A ring of 25 squares around 1/4 of a flux quantum

· A B C D E ·
· F G H I J K
· L ○ M N O ·
P Q ○ ○ R · ·
S T U V W · ·
· · · · X Y ·

A flux f = 1/4 threads the hole ○, and the lettered unit squares are field-free, with Neumann walls. Bound the lowest eigenvalue λ₁ of the continuum magnetic Laplacian.

Bounds, including those on the difference between two levels, are rounded outwards (lower ones down, upper ones up). Gaps and that difference come from the printed bounds.

For an upper bound, let ψ have constant modulus, and let its phase change only across the strips from the hole to the outside: L, R, U and V of length 1; BG and PQ of length 2; CHM and MNO of length 3. They cross at right angles in M, and add like resistors, to Σ1/length = 17/3, so λ₁ ≤ (π/2)²/(25×17/3) ≤ 0.0175.

From below, split ψ into its means on the squares and a remainder, which costs at least π². That gives 1/λ₁ ≤ 1/a + 1/π², where a is the lowest level of the squares' graph Laplacian, with the phase π/2 on TU. Less 0.00979, that matrix has these Gaussian pivots:

square | neighbours | diagonal | pivot
A | B F | 1.99021 | 1.990
B | A C G | 2.99021 | 2.488
C | B D H | 2.99021 | 2.588
D | C E I | 2.99021 | 2.604
E | D J | 1.99021 | 1.606
F | A G L | 2.99021 | 2.368
G | B F H | 2.99021 | 1.866
H | C G I M | 3.99021 | 2.715
I | D H J N | 3.99021 | 2.936
J | E I K O | 3.99021 | 2.786
K | J | 0.99021 | 0.631
L | F Q | 1.99021 | 1.340
M | H N | 1.99021 | 1.487
N | I M O R | 3.99021 | 2.507
O | J N | 1.99021 | 0.647
P | Q S | 1.99021 | 1.990
Q | L P T | 2.99021 | 1.660
R | N W | 1.99021 | 1.089
S | P T | 1.99021 | 1.331
T | Q S U | 2.99021 | 1.076
U | T V | 1.99021 | 1.061
V | U W | 1.99021 | 1.047
W | R V X | 2.99021 | 1.020
X | W Y | 1.99021 | 1.010
Y | X | 0.99021 | 8.5×10⁻⁵

All 25 are positive, so a > 0.00979 and λ₁ ≥ 0.00978. On Crouzeix–Raviart triangles of diameter h:

h | edges | Liu's bound | linear Ritz | gap/Ritz | time
1 | 168 | 0.0106 | 0.0132 | 20% | 20 ms
1/2 | 636 | 0.0112 | 0.0123 | 8.9% | 50 ms
1/4 | 2472 | 0.01154 | 0.01195 | 3.4% | 90 ms
1/8 | 9744 | 0.01166 | 0.01182 | 1.4% | 0.5 s

Given Liu's bound on a higher level, Lehmann–Goerisch with quartic elements encloses two.

f | graph bound | given | λ₁ | λ₂ | strips' bound
1/16 | 0.000630 | λ₃ ≥ 0.208 | 0.0007572 to 0.0007573 | 0.1456 to 0.1457 | 3π²/27200 ≤ 0.00109
1/8 | 0.00250 | λ₃ ≥ 0.217 | 0.003012 to 0.003013 | 0.1355 to 0.1356 | 3π²/6800 ≤ 0.00436
1/4 | 0.00978 | λ₃ ≥ 0.237 | 0.01173 to 0.01174 | 0.1092 to 0.1093 | 3π²/1700 ≤ 0.0175
3/8 | 0.0204 | λ₃ ≥ 0.252 | 0.02465 to 0.02466 | 0.08393 to 0.08394 | 27π²/6800 ≤ 0.0392
7/16 | 0.0257 | λ₃ ≥ 0.256 | 0.03086 to 0.03087 | 0.07446 to 0.07447 | 147π²/27200 ≤ 0.0534
1/2 | 0.0281 | λ₃ ≥ 0.257 | 0.03372 to 0.03373 | 0.07050 to 0.07051 | 3π²/425 ≤ 0.0697

At f = 1/2 they avoid crossing by 0.0367 to 0.0368, and the lower quartic state has these probabilities, in percent and uncertified:

  · 4.9 5.5 6.2 6.7 7.0   ·
  · 4.1 5.1 6.0 6.4 6.8 7.2
  · 2.2   ○ 5.8 5.7 6.3   ·
0.6 0.7   ○   ○ 3.9   ·   ·
0.4 0.2 0.1 1.0 2.4   ·   ·
  ·   ·   ·   · 2.3 2.5   ·